Blume–Capel model on the compressed body-centred tetragonal lattice, with J₁, J₂, J₃ and D

The infinite compressed body-centred tetragonal lattice consists of the integer points (x, y, z) with all three coordinates even or all odd, with metric R² = 2x² + 2y² + z². Each site has a spin S = 0 or ±1, and H = Σ J SᵢSⱼ + Σ D Sᵢ², counting each pair once, with couplings labelled by symmetry class.

class | R² | example | pairs per site
1 | 4 | (0,0,0) to (0,0,2) | 1
2 | 5 | (0,0,0) to (1,1,1) | 4
3 | 8 | (0,0,0) to (2,0,0) | 2

Bound the ground-state energy per site, E₀, for (J₁, J₂, J₃, D) = (5, 2, −1, 7), (5, −2, −1, 7), (3, 3, 2, 1) and (3, 2, −1, 1).

With spatial averages Q = ⟨S²⟩ and C = ⟨SᵢSⱼ⟩, the energy per site is E = J₁C₁ + 4J₂C₂ + 2J₃C₃ + DQ. An inequality that holds in every state of a small cluster can be averaged over all the cluster's symmetry images. That makes it a linear constraint on these moments in any configuration, periodic or not. Below, a, b, c, … are the values on a cluster's sites, in order, and brackets give the classes of their pairs. Each step adds a constraint that the last optimum violates, and minimizes E again. The steps were picked from a wider search, with the final certificate known.

For (5, 2, −1, 7), E = 7Q + 5C₁ + 8C₂ − 2C₃. Term by term, E ≥ −15 at the moments (Q, C₁, C₂, C₃) = (0, −1, −1, 1).
On the pair a (0,0,0), b (2,0,0) [in class 3], the integer N = a−b has ⟨N⟩ = 0 and ⟨N²⟩ = 2Q − 2C₃, so N(N−1) ≥ 0 gives L₁ = Q − C₃ ≥ 0. It was −1 at the last optimum; now linear programming gives E ≥ −13 at (0, −1, −1, 0).
On (0,0,0), (0,0,2) [in class 1], a² + b² + 2ab ≥ 0 in all 3² states, so L₂ = Q + C₁ ≥ 0. It was −1; now E ≥ −8 at (0, 0, −1, 0).
On the triangle a (0,0,0), b (1,1,1), c (0,0,2) [ac in class 1; ab, bc in 2], a² + 2b² + c² + 3ab + 2ac + 3bc ≥ 0 in all 3³ states, so L₃ = 2Q + C₁ + 3C₂ ≥ 0. It was −3; now E ≥ −8/3 at (1, −1, −1/3, 1).
On the sites of L₃, a² + c² + ab + 2ac + bc ≥ 0 in all 3³ states, so L₄ = Q + C₁ + C₂ ≥ 0. It was −1/3; now E ≥ −3/2 at (1, −1/2, −1/2, 1).
On the sites of L₃, ab + ac + bc ≥ −1 in all 3³ states, so L₅ = 1 + C₁ + 2C₂ ≥ 0. It was −1/2; now E ≥ −1 at (2/3, −1/3, −1/3, 2/3).
The certificate is E + 1 = 2L₁ + L₃ + 3L₄ + L₅, in which no term is negative. From above, a search of periodic cells suggests S = −1 where z ≡ 0 mod 3; S = +1 for 1; otherwise S = 0 (3-site cell). Per cell SᵢSⱼ sums to −1 over 3, −4 over 12 and 4 over 6 pairs, which matches the optimum, so E₀ = −1.
Relative to the ordering energy (a uniformly random configuration’s energy minus this one’s), 14/3 + 1 = 17/3, the gap went 247%, 212%, 124%, 29%, 8.8%, 0, and dropping one constraint reopens it to 18% (L₁), 35% (L₃), 11% (L₄) or 8.8% (L₅). For general couplings the multipliers are −2J₃ on L₁, (4J₂ + 2J₃ + D − 2J₁)/3 on L₃, (4J₁ − 8J₂ + 2J₃ + D)/3 on L₄ and (J₁ + 4J₂ − 4J₃ − 2D)/3 on L₅. Varying J₂ alone, the proof holds for 5/4 ≤ J₂ ≤ 25/8. Below 5/4 the structure is beaten by S = 0 everywhere, with moments (0, 0, 0, 0). Above 25/8 it is beaten by S = −1 where x ≡ 0 mod 2; otherwise S = +1 (2-site cell), with moments (1, 1, −1, 1).

For (5, −2, −1, 7), E = 7Q + 5C₁ − 8C₂ − 2C₃. With L₁ to L₅, E ≥ −8 at (0, 0, 1, 0).
On (0,0,0), (1,1,1) [in class 2], (b−a)(b−a−1) ≥ 0 gives L₆ = Q − C₂ ≥ 0. It was −1, but (1, −1, 1, 1) still reaches −8.
On the sites of L₃, (a−2b+c)(a−2b+c−1) ≥ 0 gives L₇ = 3Q + C₁ − 4C₂ ≥ 0. It was −2; now E ≥ −4 at (1, −1, 1/2, 1).
On the sites of L₃, a² + c² − ab + 2ac − bc ≥ 0 in all 3³ states, so L₈ = Q + C₁ − C₂ ≥ 0. It was −1/2; now E ≥ −2 at (1, −1/3, 2/3, 1).
On the sites of L₃, −ab + ac − bc ≥ −1 in all 3³ states, so L₉ = 1 + C₁ − 2C₂ ≥ 0. It was −2/3; now E ≥ −6/5 at (3/5, −1/5, 2/5, 3/5).
On the sites of L₃, a² + 2b² + c² − 3ab + 2ac − 3bc ≥ 0 in all 3³ states, so L₁₀ = 2Q + C₁ − 3C₂ ≥ 0. It was −1/5; now E ≥ −1 at (2/3, −1/3, 1/3, 2/3).
The certificate is E + 1 = 2L₁ + 3L₈ + L₉ + L₁₀. Take S = −1 where z ≡ 0, 1 mod 6; S = +1 for 3, 4; otherwise S = 0 (6-site cell). Per cell SᵢSⱼ sums to −2 over 6, 8 over 24 and 8 over 12 pairs, which matches the optimum, so E₀ = −1.
Relative to the ordering energy, 14/3 + 1 = 17/3, the gap went 124%, 124%, 53%, 18%, 3.5%, 0, and dropping one constraint reopens it to 18% (L₁), 11% (L₈), 8.8% (L₉) or 3.5% (L₁₀). The simpler choice of S = 0 everywhere has moments (0, 0, 0, 0), so the certificate's nonzero term is L₉ = 1, and it lies 1 above the lower bound.

For (3, 3, 2, 1), E = Q + 3C₁ + 12C₂ + 4C₃. With L₁ to L₁₀, E ≥ −12 at (1, 1, −1, −1).
On (0,0,0), (2,0,0), (1,1,1) [ac, bc in 2; ab in 3], ab + ac + bc ≥ −1 in all 3³ states, so L₁₁ = 1 + 2C₂ + C₃ ≥ 0. It was −2; now E ≥ −6 at (1, −1, 0, −1).
The certificate is E + 6 = L₂ + 2L₅ + 4L₁₁. Take S = −1 where x + y + z ≡ 0, 1 mod 4; otherwise S = +1 (4-site cell). Per cell SᵢSⱼ sums to −4 over 4, 0 over 16 and −8 over 8 pairs, which matches the optimum, so E₀ = −6.
Relative to the ordering energy, 2/3 + 6 = 20/3, the gap went 90%, 0, and dropping one constraint reopens it to 7.5% (L₅) or 90% (L₁₁). Dropping just L₂ costs nothing. For general couplings the multipliers are 2J₁ − 4J₂ + 4J₃ − D on L₂, 4J₂ + 2D − 2J₁ − 4J₃ on L₄, J₁ − D on L₅ and 2J₃ on L₁₁. Varying J₃ alone, the proof holds for 7/4 ≤ J₃ ≤ 2.

For (3, 2, −1, 1), E = Q + 3C₁ + 8C₂ − 2C₃. With L₁ to L₁₁, E ≥ −6 at (1, 1, −1, 1).
The certificate is E + 6 = 2L₃ + L₅ + 3(1 − Q) + 2(1 − C₃). Take S = −1 where x ≡ 0 mod 2; otherwise S = +1 (2-site cell). Per cell SᵢSⱼ sums to 2 over 2, −8 over 8 and 4 over 4 pairs, which matches the optimum, so E₀ = −6.
Relative to the ordering energy, 2/3 + 6 = 20/3, dropping one constraint reopens the gap to 7.5% (L₅). Dropping just L₃ costs nothing. As C₁ = 1 − 2L₃ + 3L₅ − 4(1 − Q), and C₁ ≤ 1 always, any configuration within ε of E₀ has 1 − (4/3)ε ≤ C₁ ≤ 1.

The searches whose results were kept took 0.5 s.